Foreseeing from small pieces where a 2-RDM bound needs help: 10 electrons in 8 orbitals of the molecule N=[SiH]S with its N–Si–S–H6 dihedral at 180°

The molecule H₃NSSi (SMILES N=[SiH]S), turned about its Si–S bond so that the dihedral N–Si–S–H6 is 180° (from 0°). Bond lengths in Å: Si–S 2.13; Si–H5 1.45; S–H6 1.32. We keep 10 electrons in 8 localized RHF/6-31G* orbitals, and freeze the other 30. Filled in the mean field: 1 = σ(S–H6), 2 = σ(Si–S), 3 = sp(S), 4 = σ(Si–H5), 5 = p(S). Empty: 6 = σ*(Si–S), 7 = σ*(S–H6), 8 = σ*(Si–H5).

H = Σ h_pq E_pq + ½ Σ (pq|rs)(E_pq E_rs − δ_qr E_ps), where E_pq = a_p†a_q + b_p†b_q, and a and b annihilate up and down electrons. Our bounds are for this finite model, defined by these rounded integrals, with h_pq = h_qp, (pq|rs) = (qp|rs) = (rs|pq) and all others zero. Repulsion integrals under 15 were replaced by their mean field. All energies are in millihartree.
h11 = −3928, h22 = −4000, h33 = −3795, h44 = −2925, h55 = −3543, h66 = −2781, h77 = −3132, h88 = −2277, h12 = −163, h13 = −193, h14 = −19, h16 = 43, h17 = −321, h18 = 16, h23 = −230, h24 = −96, h26 = 350, h27 = −53, h28 = 95, h34 = 19, h36 = 120, h37 = −94, h38 = 13, h46 = −196, h48 = −84, h67 = −30, h68 = −363, h78 = −46
(11|11) = 628, (11|22) = 364, (11|33) = 368, (11|44) = 206, (11|55) = 383, (11|66) = 284, (11|77) = 545, (11|88) = 212, (22|22) = 575, (22|33) = 367, (22|44) = 273, (22|55) = 402, (22|66) = 406, (22|77) = 356, (22|88) = 292, (33|33) = 574, (33|44) = 171, (33|55) = 432, (33|66) = 303, (33|77) = 389, (33|88) = 191, (44|44) = 590, (44|55) = 198, (44|66) = 288, (44|77) = 197, (44|88) = 512, (55|55) = 443, (55|66) = 310, (55|77) = 373, (55|88) = 214, (66|66) = 360, (66|77) = 280, (66|88) = 299, (77|77) = 528, (77|88) = 205, (88|88) = 487
(12|12) = 18, (13|13) = 21, (15|15) = 23, (17|17) = 133, (23|23) = 20, (25|25) = 40, (26|26) = 74, (27|27) = 18, (28|28) = 17, (35|35) = 68, (36|36) = 27, (37|37) = 46, (46|46) = 17, (48|48) = 119, (57|57) = 18, (68|68) = 25
(11|12) = 35, (11|13) = 31, (11|17) = −47, (11|18) = −16, (11|26) = −65, (11|27) = 25, (11|28) = −17, (11|37) = 63, (11|46) = 22, (11|68) = 40, (22|16) = −21, (22|17) = 62, (22|23) = 33, (22|24) = 15, (22|26) = −33, (22|27) = 18, (22|28) = −19, (22|36) = −45, (22|46) = 33, (22|48) = 39, (22|68) = 47, (33|17) = 86, (33|26) = −83, (33|27) = −16, (33|28) = −33, (33|36) = 18, (33|37) = −15, (33|38) = 30, (33|46) = 21, (33|48) = 18, (33|67) = 24, (33|68) = 39, (44|26) = 46, (44|28) = 45, (44|36) = −24, (44|38) = −21, (44|48) = −70, (55|13) = 15, (55|17) = 66, (55|23) = 23, (55|26) = −66, (55|28) = −25, (55|46) = 22, (55|48) = 21, (55|68) = 38, (66|17) = 42, (66|36) = −26, (66|48) = 40, (77|12) = 20, (77|17) = −54, (77|26) = −64, (77|28) = −20, (77|37) = 39, (77|46) = 21, (77|68) = 36, (88|26) = 42, (88|28) = 38, (88|36) = −24, (88|38) = −19, (88|48) = −68
(12|27) = 15, (13|17) = 16, (13|37) = 26, (15|35) = 17, (15|57) = 18, (17|26) = −24, (23|36) = −19, (23|37) = −17, (24|48) = 16, (25|35) = 27, (26|28) = 23, (36|37) = 18, (46|68) = 16

We want to raise a lower bound on the energy E of the lowest singlet. In a large molecule, trying every condition would be too slow. Can small pieces of it, as in the method of increments, tell us which to add? The variational 2-RDM (two-electron reduced density matrix) lower bound, or bootstrap, is a semidefinite program. Its unknowns are the one- and two-body moments (expectation values), and it minimizes ⟨H⟩ under conditions that the true state meets. The moments that it finds, the minimizer, need not be those of any state. They can be taken real, and averaged over spin rotations and the changes of orbitals' signs that leave H unchanged. We start with the sum rules ⟨N⟩ = 10, ⟨E_pq N⟩ = 10⟨E_pq⟩ and ⟨S²⟩ = 0, and with ⟨O†O⟩ ≥ 0 for every O that removes two electrons (the P condition), adds two (Q) or moves one (G). At each step we try several further conditions, and keep the cheapest that gains at least nine tenths as much as the best.

For orbital 1, say, α1 = a1†a1, β1 = b1†b1, α1′ = 1 − α1, n1 = E11, m1 = 2 − n1, S1 is its spin, and z1, s1 and d1 project on zero, single and double occupation. A configuration lists the number of electrons in each orbital. The upper bound comes from a trial state, here the lowest singlet eigenvector, at −21328.762. Its main configurations, with their weights rounded down, are 22222000 97.5%, 02222020 0.89%, 22202002 0.70%, 20222200 0.35%, 20222101 0.08%, 22022020 0.08%. Numbers are computed in floating point unless they are called proved. Proved bounds are rounded outwards. Unproved energies and gains can be off by 1 in their last digit, as we round them so that they add up. Working uses the printed numbers, an expectation value given without working uses the unrounded moments, and a 0 may be a small number rounded.

We group each empty orbital with the filled one with which it has the largest exchange integral (pq|pq), which gives {1,7}, {2,6}, {3}, {4,8} and {5}. A piece is a few of these groups, with the other orbitals frozen at their mean-field occupations. P, Q and G are exact for two electrons or two holes, so the error starts with pairs of groups. We compare them with the lowest singlet of each such piece that has two to four empty orbitals.
piece | filled orbitals | largest integral that excites both | gap
{1,2,6,7} | σ(S–H6) and σ(Si–S) | (17|26) = −24 | 0.204
{1,4,7,8} | σ(S–H6) and σ(Si–H5) | none | 0.000
{2,4,6,8} | σ(Si–S) and σ(Si–H5) | none | 0.098
If these errors simply added, the whole bound's would be 0.302.

Step 1. P, Q and G give −21330.126, which leaves a gap of 1.364. We show a few of the moments, rounded, in units of 10⁻⁴. We mostly pick ones that differ a lot from the trial state's, or that a test below depends on.
moment | meaning | trial state | minimizer
m2m4 | holes in σ(Si–S) times holes in σ(Si–H5) | 3 | 65
m4n6 | holes in σ(Si–H5) times electrons in σ*(Si–S) | 8 | 76
m4n7 | holes in σ(Si–H5) times electrons in σ*(S–H6) | 4 | 116
m4n8 | holes in σ(Si–H5) times electrons in σ*(Si–H5) | 291 | 302
n7n8 | electrons in σ*(S–H6) times electrons in σ*(Si–H5) | 4 | 108
E42² | a pair from σ(Si–S) to σ(Si–H5) | 33 | 50
E61E72 | electrons from σ(S–H6) to σ*(Si–S) and from σ(Si–S) to σ*(S–H6) | −276 | −508
Against the trial state, the minimizer changes the terms of H that move no electrons by +2.76. Among the others, it saves most on moving two electrons from σ(S–H6) and σ(Si–S) to σ*(Si–S) and σ*(S–H6) (−0.51), then a pair from σ(Si–S) to σ*(S–H6) (−0.39), then a pair from sp(S) to σ*(S–H6) (−0.34).
With K = n6 + n7 + n8 electrons excited, ⟨K(K − 1)⟩/⟨K⟩ would be 1 for double excitations alone. It is 1.03 in the trial state and 1.90 in the minimizer, whose excitations come in larger bunches.

To find the numbered tests, we scan thousands of simple inequalities at the minimizer, and pick a few that it breaks, favouring short ones with a large estimated gain.

(1) An odd number of electrons in σ(Si–H5), σ*(Si–S) and σ*(Si–H5) leaves a net spin. With Y = m4 − n6 − n8 + 1 and T = S4 + S6 + S8, Y + 2Tz is odd, so its square is at least 1, and averaging over rotations gives 3Y² + 4T² ≥ 3.
⟨Y²⟩ = ⟨1 + 3 m4 − n6 − n8 + 2 z4 + 2 d6 + 2 d8 − 2 m4n6 − 2 m4n8 + 2 n6n8⟩ = 10000 + 3(155) − 139 − 168 + 2(76) + 2(54) + 2(78) − 2(76) − 2(302) + 2(50) = 9918
⟨T²⟩ = ⟨¾ s4 + ¾ s6 + ¾ s8 + 2 S4·S6 + 2 S4·S8 + 2 S6·S8⟩ = ¾(3) + ¾(31) + ¾(13) + 2(0) + 2(0) + 2(−9) = 17.25
⟨3Y² + 4T² − 3⟩ = 3(9918) + 4(17.25) − 30000 = −177, which is impossible. The trial state gives 2.5.

Erdahl's T2 condition is ⟨O†O + OO†⟩ ≥ 0 for any sum O of products of a creator followed by two annihilators. The three-body terms cancel.
(2) This tests the amplitude for moving a pair from σ(Si–S) to σ(Si–H5) with the T2 operators u = E28a4, v = E24a8 and w = E48a2, writing (u,v) for ⟨u†v + vu†⟩.
(u,u) = ⟨m4 − ½ m2m4 + ½ m2n8 − ½ m4n8 − 2 S2·S8⟩ = 155 − ½(65) + ½(62) − ½(302) − 2(1) = 0.5
(v,v) = ⟨m4 − ½ m2m4 + ½ m2n8 − ½ m4n8 − 2 S2·S4⟩ = 155 − ½(65) + ½(62) − ½(302) − 2(−2) = 6.5
(w,w) = ⟨m2 − ½ m2m4 − ½ m2n8 + ½ m4n8 − 2 S4·S8⟩ = 124 − ½(65) − ½(62) + ½(302) − 2(0) = 211.5
(u,v) = ⟨−½ m4 + ¼ m2m4 − ¼ m2n8 + ¼ m4n8 + S2·S4 + S2·S8 − S4·S8⟩ = −½(155) + ¼(65) − ¼(62) + ¼(302) + (−2) + 1 − 0 = −2.25
(u,w) = ⟨−½ E42²⟩ = −½(50) = −25
(v,w) = ⟨−½ E42²⟩ = −½(50) = −25
For O = 5u + 4v + w, (O,O) = 25(0.5) + 16(6.5) + 211.5 + 40(−2.25) + 10(−25) + 8(−25) = −212, which is impossible. The trial state gives 253.

T1 is like T2, but for products of three annihilators. Braces limit O to some orbitals. Doublet or quartet limits O to that spin. We can ask that a few orbitals have a positive reduced density matrix, with only the electron numbers and spins that the other orbitals can complete. Its higher moments are new unknowns, shared with any other condition on those orbitals.
A condition's cost is its number of Lagrange multipliers: one for an equation or inequality, and r(r + 1)/2 for each spin block with r rows, which makes 6304 for P, Q and G. Its gain is the rise in the bound when we add it and solve again. Its gain in its piece is defined in the same way, for the piece made of its own orbitals, with the conditions kept so far that lie there.
condition | cost | gain in its piece | gain
T1 on {1,4,7,8} | 220 | 0.000 | 0.019
T1 on {2,4,6,8} | 220 | 0.097 | 0.233
quartet T2 on {1,2,6,7} | 300 | 0.196 | 0.117
quartet T2 on {2,4,6,8} | 300 | 0.097 | 0.204
density matrix of {1,2,6,7} | 902 | 0.204 | 0.286
density matrix of {1,4,7,8} | 902 | 0.000 | 0.124
We keep the density matrix of {1,2,6,7}, and the gap falls to 1.078.

Step 2.
moment | meaning | trial state | minimizer
m4n6 | holes in σ(Si–H5) times electrons in σ*(Si–S) | 8 | 58
m4n7 | holes in σ(Si–H5) times electrons in σ*(S–H6) | 4 | 98
m4n8 | holes in σ(Si–H5) times electrons in σ*(Si–H5) | 291 | 302
n7n8 | electrons in σ*(S–H6) times electrons in σ*(Si–H5) | 4 | 105
E71E62 | electrons from σ(S–H6) to σ*(S–H6) and from σ(Si–S) to σ*(Si–S) | 537 | 614
⟨K(K − 1)⟩/⟨K⟩ is 1.66, against 1.03 in the trial state.

The negative eigenvalues of the whole T1 matrix, over spin orbitals, add up to −462 in those units, with most weight on products of the orbitals 147 (13%), 468 (13%), 368 (11%) and 268 (7%). Those of T2 add up to −2088, led by 4†38 (4%), 8†17 (3%), 2†48 (3%) and 8†48 (2%).

(3) This tests the amplitude for moving an electron from σ*(S–H6) to σ*(Si–H5) with the T1 operators u = a4a6a8 and v = a4a6a7.
(u,u) = ⟨α4α6α8 + α4′α6′α8′⟩ = ⟨½ m4 − ¼ m4n6 − ¼ m4n8 + ¼ n6n8 + ⅓ S4·S6 + ⅓ S4·S8 + ⅓ S6·S8⟩ = ½(155) − ¼(58) − ¼(302) + ¼(43) + ⅓(0) + ⅓(0) + ⅓(−9) = −4.75, which is already impossible
(v,v) = ⟨α4α6α7 + α4′α6′α7′⟩ = ⟨½ m4 − ¼ m4n6 − ¼ m4n7 + ¼ n6n7 + ⅓ S4·S6 + ⅓ S4·S7 + ⅓ S6·S7⟩ = ½(155) − ¼(58) − ¼(98) + ¼(58) + ⅓(0) + ⅓(0) + ⅓(−3) = 52
(u,v) = ⟨−a8†a7α4′ + a8†a7α6⟩ = ⟨−⅙ E87m4 + ⅙ E87n6 − ⅙ E84E47 − ⅙ E67E86⟩ = −⅙(11) + ⅙(−11) − ⅙(6) − ⅙(21) ≈ −8.2
For O = 7u + v, (O,O) = 49(−4.75) + 52 + 14(−8.2) ≈ −296, which is impossible. The trial state gives 50.

(4) An odd number of electrons in σ(Si–H5), σ*(Si–S) and σ*(Si–H5) leaves a net spin. With Y = m4 − n6 − n8 + 1 and T = S4 + 2 S5 + S6 + S8, Y + 2Tz is odd, so 3Y² + 4T² ≥ 3.
⟨Y²⟩ = ⟨1 + 3 m4 − n6 − n8 + 2 z4 + 2 d6 + 2 d8 − 2 m4n6 − 2 m4n8 + 2 n6n8⟩ = 10000 + 3(155) − 132 − 167 + 2(76) + 2(53) + 2(77) − 2(58) − 2(302) + 2(43) = 9944
⟨T²⟩ = ⟨¾ s4 + 3 s5 + ¾ s6 + ¾ s8 + 4 S4·S5 + 2 S4·S6 + 2 S4·S8 + 4 S5·S6 + 4 S5·S8 + 2 S6·S8⟩ = ¾(3) + 3(0) + ¾(27) + ¾(12) + 4(0) + 2(0) + 2(0) + 4(0) + 4(0) + 2(−9) = 13.5
⟨3Y² + 4T² − 3⟩ = 3(9944) + 4(13.5) − 30000 = −114, which is impossible. The trial state gives 2.5.

T2′ extends T2 by letting each of its two squares add its own single annihilators, on any of the same orbitals, to O.
condition | cost | gain in its piece | gain
T1 on {1,2,6,7} | 220 | 0.000 | 0.000
T1 on {2,4,6,8} | 220 | 0.097 | 0.198
quartet T2 on {1,4,7,8} | 300 | 0.000 | 0.037
quartet T2 on {2,4,6,8} | 300 | 0.097 | 0.168
T1 on {1,3,4,7,8} | 875 | 0.019 | 0.045
density matrix of {1,4,7,8} | 902 | 0.000 | 0.118
quartet T2 on {1,3,4,7,8} | 1275 | 0.022 | 0.080
T2′ on {1,2,6,7} | 2928 | 0.000 | 0.000
T2′ on {2,4,6,8} | 2928 | 0.098 | 0.252
We keep T2′ on {2,4,6,8}, and the gap falls to 0.826.

Step 3. The unit is now 10⁻⁵.
moment | meaning | trial state | minimizer
z5 | p(S) empty | 19 | 30
m4n7 | holes in σ(Si–H5) times electrons in σ*(S–H6) | 38 | 933
n7n8 | electrons in σ*(S–H6) times electrons in σ*(Si–H5) | 40 | 986
S2·S5 | spin correlation of σ(Si–S) and p(S) | 0 | 7
E71E62 | electrons from σ(S–H6) to σ*(S–H6) and from σ(Si–S) to σ*(Si–S) | 5368 | 5961
⟨K(K − 1)⟩/⟨K⟩ is 1.54, against 1.03 in the trial state.

(5) The spin of σ(Si–S) can couple to p(S) only while that holds one electron, and S2·S5 is −¾ in a singlet and ¼ in a triplet. So S2·S5 ≤ ¼ s5.
⟨¼ s5 − S2·S5⟩ = ¼(2) − 7 = −6.5, which is impossible. The trial state gives 0.

From here on, if no candidate gains much, we also try T2′ on one or two pieces of three groups, which we pick by an estimate on the whole molecule.
condition | cost | gain in its piece | gain
T1 on {1,2,6,7} | 220 | 0.000 | 0.000
T1 on {2,4,6,8} | 220 | 0.000 | 0.010
quartet T2 on {1,4,7,8} | 300 | 0.000 | 0.016
quartet T2 on {2,4,6,8} | 300 | 0.000 | 0.000
quartet T2 on {2,4,5,6,8} | 1275 | 0.000 | 0.005
quartet T2 on {1,2,4,6,7,8} | 4095 | 0.084 | 0.113
T2′ on {2,3,4,6,8} | 10455 | 0.025 | 0.182
T2′ on {1,2,4,6,7,8} | 30201 | 0.146 | 0.398
The last addition has cut the gain of T1 on {2,4,6,8} from 0.198 to 0.010. We keep T2′ on {1,2,4,6,7,8}, and the gap falls to 0.428.

Step 4.
moment | meaning | trial state | minimizer
z5 | p(S) empty | 19 | 27
n6n7 | electrons in σ*(Si–S) times electrons in σ*(S–H6) | 141 | 348
n7n8 | electrons in σ*(S–H6) times electrons in σ*(Si–H5) | 40 | 147
S5·S6 | spin correlation of p(S) and σ*(Si–S) | 0 | −11
E32 | an electron from σ(Si–S) to sp(S) | 287 | 346
Against the trial state, the minimizer changes the terms of H that move no electrons by +1.20. Among the others, it saves most on moving an electron from σ(Si–S) to sp(S) (−0.23), then a pair from sp(S) to σ*(Si–S) (−0.17), then two electrons from σ(S–H6) and σ(Si–S) to σ*(Si–S) and σ*(S–H6) (−0.13).

The negative eigenvalues of T1 add up to −471, led by 468 (20%), 377 (11%), 268 (9%) and 177 (7%). Those of T2 add up to −3190, led by 2†26 (3%), 7†17 (3%), 3†48 (3%) and 3†26 (3%).

(6) The spin of p(S) can't pair fully with σ*(Si–S), σ*(S–H6) and σ*(Si–H5) at once. They have spin j ≤ 3/2, and its product with a spin ½ is at least −(j + 1)/2. So S5·(S6 + S7 + S8) ≥ −(5/4) s5.
⟨(5/4) s5 + S5·S6 + S5·S7 + S5·S8⟩ = (5/4)(3) + (−11) + (−2) + (−1) = −10.25, which is impossible. The trial state gives 0.

condition | cost | gain in its piece | gain
T1 on {1,4,7,8} | 220 | 0.000 | 0.000
quartet T2 on {1,2,6,7} | 300 | 0.000 | 0.000
quartet T2 on {2,4,6,8} | 300 | 0.000 | 0.000
T1 on {1,2,3,6,7} | 875 | 0.050 | 0.010
quartet T2 on {1,3,4,7,8} | 1275 | 0.022 | 0.003
T2′ on {1,2,3,6,7} | 10455 | 0.080 | 0.135
T2′ on {2,3,4,6,8} | 10455 | 0.025 | 0.027
We keep T2′ on {1,2,3,6,7}, and the gap falls to 0.293.

At four of the four steps, a condition with the largest gain in its piece also gained most in the whole. These four additions cost 44486. Leaving out each addition in turn would lose 0.000, 0.000, 0.329 and 0.135. So T2′ on {2,4,6,8}, for one, could now be dropped. For comparison, P, Q and G would leave 0.499 with all of T1 at a cost of 15792, or 0.013 with all of T2′ at a cost of 164856.

For the conditions that we kept, the Lagrange multipliers write H as a constant plus terms with nonnegative expectation values (a sum-of-squares certificate, too long to print). Rounding them and the trial state, checking in exact arithmetic and rounding the result outwards proves −21329.055 ≤ E ≤ −21328.761.
Evaluating the certificate in the trial state shows where the remaining gap is, rounded so as to add up: 0.030 in P, 0.025 in Q, 0.062 in G, 0.004 in the density matrix of {1,2,6,7}, 0.102 in T2′ on {1,2,4,6,7,8} and 0.070 in T2′ on {1,2,3,6,7}. The other condition has under 0.001.